The lowest level of charges 8 and 5 in a plane at R = 0.047, by local energies

In atomic units and in the 2D continuum, one electron has h = −∇²/2 − 8/r₁ − 5/r₂, with the two centres fixed 0.047 apart. Bound its lowest energy E.

Final and intermediate bounds are rounded outwards (lower ones down, upper ones up), with their coefficients and those of P rounded in the safe direction. Gaps come from the printed bounds.

1. The united atom. Giving the centres 8/13 and 5/13 of the kinetic energy makes h an average of two atoms of charge 13, whose lowest level here has n = 1/2: E ≥ −13²/(1/2) = −338.

2. Separation. Put ξ = (r₁ + r₂)/0.047, η = (r₂ − r₁)/0.047, x = (1 − η)/2 and ψ = (ξ + c)^σ·e^(βη − pξ)P(x), with σ = 0.611/(2p) − 1/2. Then hψ/ψ + 2p²/0.047² = (GP/P − f)/(2r₁r₂), where y = 1/(ξ + c),
f = σ[2pc + σ − 2(p(c² − 1) + c(σ − 1/2))y + (σ − 1)(c² − 1)y²] and GP = x(1 − x)(4(p² − β²)P + 4βP′ − P″) + (1 − 2x)((β − 0.141)P − (1/2)P′).
By Barta's inequality, P > 0 and GP ≥ P·max f prove that h is at least −2p²/R², with R the distance between the centres. P comes from the power series, and a polynomial is nonnegative on [0, 1] if its coefficients' running sums are.
At p = 0.538, σ = 0.611/1.076 − 1/2 ≈ 0.067844, and c = 1.3 gives f ≤ 0.0996 + 0.0259y − 0.0436y² ≤ 0.1035 for 0 < y ≤ 1/2.3.
With β = 0.2, P = 1 − 0.09x + 0.24x² has GP − 0.1035P = 0.0005 + 0.001781x + 0.32836416x² − 0.08305392x³ − 0.23946624x⁴, with running sums 0.0005, 0.002281, 0.33064516, 0.24759124, 0.008125.
So E ≥ −2·0.538²/0.047² ≥ −262.059.
At p = 0.531, σ = 0.611/1.062 − 1/2 ≈ 0.075330, and c = 1.3 gives f ≤ 0.1097 + 0.0280y − 0.0480y² ≤ 0.1138 for 0 < y ≤ 1/2.3.
With β = 0.2, P = 1 − 0.11x + 0.219x² + 0.032x³ has GP − 0.1138P = 0.0002 + 0.000872x + 0.00107196x² + 0.305225076x³ − 0.261562828x⁴ − 0.030971008x⁵, with running sums 0.0002, 0.001072, 0.00214396, 0.307369036, 0.045806208, 0.0148352.
So E ≥ −2·0.531²/0.047² ≥ −255.284.
At p = 0.5243, σ = 0.611/1.0486 − 1/2 ≈ 0.082682, and c = 1.27 gives f ≤ 0.11695 + 0.03451y − 0.04648y² ≤ 0.12336 for 0 < y ≤ 1/2.27.
With β = 0.1, P = 1 − 0.3288x + 0.2451x² − 0.0223x³ + 0.0148x⁴ has GP − 0.12336P = 0.00004 − 0.000016472x + 0.000057831552x² + 0.001106036844x³ − 0.000347996104x⁴ + 0.016843348716x⁵ − 0.015681517008x⁶, with running sums 0.00004, 0.000023528, 0.000081359552, 0.001187396396, 0.000839400292, 0.017682749008, 0.002001232.
So E ≥ −2·0.5243²/0.047² ≥ −248.883.
At p = 0.524, σ = 0.611/1.048 − 1/2 ≈ 0.083015, and c = 1.27 gives f ≤ 0.11739 + 0.03461y − 0.04665y² ≤ 0.12381 for 0 < y ≤ 1/2.27.
With β = 0.1, P = 1 − 0.3297x + 0.2443x² − 0.0227x³ + 0.0146x⁴ − 0.0002x⁵ + 0.0004x⁶ has GP − 0.12381P = 0.00004 + 0.000161857x + 0.0002446882x² − 0.000139717x³ + 0.001865206x⁴ − 0.0012550988x⁵ + 0.0000147768x⁶ − 0.0002922176x⁷ − 0.0004233216x⁸, with running sums 0.00004, 0.000201857, 0.0004465452, 0.0003068282, 0.0021720342, 0.0009169354, 0.0009317122, 0.0006394946, 0.000216173.
So E ≥ −2·0.524²/0.047² ≥ −248.598.

3. The reverse inequality. If GP ≤ fP everywhere, ψ is a trial state with energy at most −2p²/0.047². With c = 1.27, p = 0.5205 gives f ≥ 0.122492 + 0.035743y − 0.048651y² ≥ 0.12249.
With β = 0, P = 1 − 0.52698x + 0.32586x² − 0.0781x³ + 0.02384x⁴ − 0.00376x⁵ + 0.00074x⁶ − 0.0001x⁷ has GP − 0.12249P = −0.0000250398x − 0.00003842478x² + 0.00001759304x³ − 0.00002957836x⁴ − 0.00023595646x⁵ + 0.0000251018x⁶ + 0.0002115935x⁷ − 0.00093849204x⁸ + 0.0001083681x⁹, with running sums 0, −0.0000250398, −0.00006346458, −0.00004587154, −0.0000754499, −0.00031140636, −0.00028630456, −0.00007471106, −0.0010132031, −0.000904835.
So E ≤ −2·0.5205²/0.047² ≤ −245.287.

Result: −248.598 ≤ E ≤ −245.287. Relative to the trial state's total binding, 245.287, the gaps are 37.8% (united atom), 6.8% (P of degree 2), 4.1% (P of degree 3), 1.5% (P of degree 4) and 1.3% (P of degree 6). Numerical separation gives −248.401 (uncertified), 0.197 above the lower bound and 3.114 below the upper. At p = 0.524, the best functions of ξ and η would have max f ≈ 0.123615 and min GP/P ≈ 0.124029 (uncertified), where the proof has 0.12381 for both.
With the centres' own energy 40/0.047, the total lies between 602.465 and 605.777, at least 730.465 above the separated limit −128.

Second case. One electron has h = −∇²/2 − 8/r₁ − 5/r₂, with the two centres fixed 0.095 apart.

1. The united atom. As in the last case.

2. Separation. Put ξ = (r₁ + r₂)/0.095, η = (r₂ − r₁)/0.095, x = (1 − η)/2 and ψ = (ξ + c)^σ·e^(βη − pξ)P(x), with σ = 1.235/(2p) − 1/2. Then hψ/ψ + 2p²/0.095² = (GP/P − f)/(2r₁r₂), where y = 1/(ξ + c),
f = σ[2pc + σ − 2(p(c² − 1) + c(σ − 1/2))y + (σ − 1)(c² − 1)y²] and GP = x(1 − x)(4(p² − β²)P + 4βP′ − P″) + (1 − 2x)((β − 0.285)P − (1/2)P′).
At p = 1, σ = 1.235/2 − 1/2 = 0.1175, and c = 1 gives f ≤ 0.249 + 0.090y ≤ 0.294 for 0 < y ≤ 1/2.
With β = 0.4, P = 1 − 0.36x + 0.75x² has GP − 0.294P = 0.001 + 0.00844x + 1.35495x² + 1.1571x³ − 2.52x⁴, with running sums 0.001, 0.00944, 1.36439, 2.52149, 0.00149.
So E ≥ −2·1²/0.095² = −80000/361 ≥ −221.607.
At p = 0.948, σ = 1.235/1.896 − 1/2 ≈ 0.15137, and c = 1.14 gives f ≤ 0.3501 + 0.0344y − 0.0384y² ≤ 0.3579 for 0 < y ≤ 1/2.14.
With β = 0.3, P = 1 − 0.686x + 0.643x² − 0.096x³ + 0.111x⁴ has GP − 0.3579P = 0.0001 + 0.0018454x + 0.004595524x² + 0.005898864x³ + 0.228689076x⁴ + 0.133476912x⁵ − 0.359064576x⁶, with running sums 0.0001, 0.0019454, 0.006540924, 0.012439788, 0.241128864, 0.374605776, 0.0155412.
So E ≥ −2·0.948²/0.095² ≥ −199.159.
At p = 0.9427, σ = 1.235/1.8854 − 1/2 ≈ 0.15503, and c = 1.14 gives f ≤ 0.35726 + 0.03437y − 0.03924y² ≤ 0.36479 for 0 < y ≤ 1/2.14.
With β = 0.3, P = 1 − 0.6996x + 0.6234x² − 0.1064x³ + 0.1006x⁴ + 0.005x⁵ + 0.0099x⁶ has GP − 0.36479P = 0.00001 + 0.000126244x + 0.000440435264x² − 0.00005237332x³ − 0.000493134168x⁴ + 0.00196281412x⁵ + 0.088650588904x⁶ − 0.055922807516x⁷ − 0.031627858284x⁸, with running sums 0.00001, 0.000136244, 0.000576679264, 0.000524305944, 0.000031171776, 0.001993985896, 0.0906445748, 0.034721767284, 0.003093909.
So E ≥ −2·0.9427²/0.095² ≥ −196.939.

3. The reverse inequality. If GP ≤ fP everywhere, ψ is a trial state with energy at most −2p²/0.095². With c = 1.14, p = 0.9367 gives f ≥ 0.365415 + 0.034343y − 0.040110y² ≥ 0.36541.
With β = 0.3, P = 1 − 0.7008x + 0.6079x² − 0.109x³ + 0.0936x⁴ + 0.0023x⁵ + 0.0078x⁶ + 0.0007x⁷ has GP − 0.36541P = −0.00001 − 0.000265112x + 0.000143206952x² − 0.000884722228x³ + 0.000033626236x⁴ − 0.000879399344x⁵ + 0.000946805772x⁶ + 0.00086366458x⁷ − 0.028263355676x⁸ − 0.002204739292x⁹, with running sums −0.00001, −0.000275112, −0.000131905048, −0.001016627276, −0.00098300104, −0.001862400384, −0.000915594612, −0.000051930032, −0.028315285708, −0.030520025.
So E ≤ −2·0.9367²/0.095² ≤ −194.439.

Result: −196.939 ≤ E ≤ −194.439. Relative to the trial state's total binding, 194.439, the gaps are 73.8% (united atom), 14.0% (P of degree 2), 2.4% (P of degree 4) and 1.3% (P of degree 6). Numerical separation gives −196.579 (uncertified). At p = 0.9427, the best functions of ξ and η would have max f ≈ 0.364679 and min GP/P ≈ 0.366513 (uncertified), where the proof has 0.36479 for both.
With the centres' own energy 40/0.095, the total lies between 224.113 and 226.614, at least 352.113 above the separated limit −128.